A conformal image of the disc, of degree 6

The region is the image of |z| < 1 under f = z + z²/4 + z³/6 + z⁴/8 + z⁵/20 + z⁶/24. Bound the lowest eigenvalue λ of the continuum −∇² with a hard wall.

Bounds are rounded outwards (lower ones down, upper ones up). Gaps and percentages come from the printed bounds.

Here f′ = 1 + z/2 + z²/2 + z³/2 + z⁴/4 + z⁵/4. As (1 − z)f′ = 1 − z/2 − z⁴/4 − z⁶/4 has a positive real part, f is close-to-convex and so one-to-one (Kaplan). Pulled back to the disc, with z = r exp(iθ), the problem is −∇²ψ = λ|f′|²ψ. The area is π(1 + 1/8 + 1/12 + 1/16 + 1/80 + 1/96) ≤ 1.29375π, so with j = 2.4048255…, Faber–Krahn gives λ ≥ j²/1.29375 ≥ 4.470. The trial state 1 − r² gives λ ≤ 1/(1/6 + 1/96 + 1/240 + 1/480 + 1/3360 + 1/5376) ≤ 5.441. The torsion function solves −∇²w₁ = |f′|² term by term:

source | term of w₁ | ∫source×w₁/π
1 | (1 − r²)/4 | 81/560
r²/4 | (1 − r⁴)/64 | 0.012336
r⁴/4 | (1 − r⁶)/144 | 0.006261
r⁶/4 | (1 − r⁸)/256 | 0.003797
r⁸/16 | (1 − r¹⁰)/1600 | 0.000638
r¹⁰/16 | (1 − r¹²)/2304 | 0.000458
r × cos θ | (r − r³)/8 × cos θ | 137/8960
r³/2 × cos θ | (r − r⁵)/48 × cos θ | 0.003936
r⁵/2 × cos θ | (r − r⁷)/96 × cos θ | 0.002409
r⁷/4 × cos θ | (r − r⁹)/320 × cos θ | 0.000815
r⁹/8 × cos θ | (r − r¹¹)/960 × cos θ | 0.000294
r² × cos 2θ | (r² − r⁴)/12 × cos 2θ | 0.005109
r⁴/2 × cos 2θ | (r² − r⁶)/64 × cos 2θ | 0.001560
r⁶/4 × cos 2θ | (r² − r⁸)/240 × cos 2θ | 0.000527
r⁸/4 × cos 2θ | (r² − r¹⁰)/384 × cos 2θ | 0.000380
r³ × cos 3θ | (r³ − r⁵)/16 × cos 3θ | 9/4480
r⁵/4 × cos 3θ | (r³ − r⁷)/160 × cos 3θ | 0.000338
r⁷/4 × cos 3θ | (r³ − r⁹)/288 × cos 3θ | 0.000243
r⁴/2 × cos 4θ | (r⁴ − r⁶)/40 × cos 4θ | 0.000283
r⁶/4 × cos 4θ | (r⁴ − r⁸)/192 × cos 4θ | 0.000102
r⁵/2 × cos 5θ | (r⁵ − r⁷)/48 × cos 5θ | 1/8064

The last column adds up to m₁ ≤ 0.20156. The disc with the same torsional rigidity πm₁ has a lower level (Kohler-Jobin), so λ ≥ j²/√(8m₁) ≥ 4.5542. Iterate −∇²wₙ₊₁ = |f′|²wₙ exactly, with mₙ = ∫|f′|²wₙ/π and m₀ = area/π. Then wₙ has the energy m₂ₙ₋₁/m₂ₙ, an upper bound, and the variance m₂ₙ₋₂/m₂ₙ − (m₂ₙ₋₁/m₂ₙ)². From below, Payne–Rayner's (∫ψ)² ≥ (4π/λ)∫ψ² gives λ²ⁿ⁺¹ ≥ 4/m₂ₙ, and Temple can use λ₂ ≥ 8.94, twice Faber–Krahn's bound (Krahn–Szegő).

n | m₂ₙ₋₁ | m₂ₙ | variance | Payne–Rayner | Temple | upper | Temple's gap/upper | time so far
1 | 0.201551 | 0.0419638 | 7.762 | 4.5680 | 2.926 | 4.803 | 39% | 3 ms
2 | 0.00902125 | 0.00194996 | 0.12 | 4.5962 | 4.599 | 4.627 | 0.61% | 20 ms
3 | 0.000421935 | 9.13189×10⁻⁵ | 0.0047 | 4.6033 | 4.6193 | 4.62046 | 0.025% | 70 ms

The best mixtures of the first two, three and four iterates put λ in [4.608, 4.622], [4.620102, 4.620175] and [4.620164, 4.620166]. Against the last upper bound, Faber–Krahn is 3.3% too low, and Kohler-Jobin 1.4%.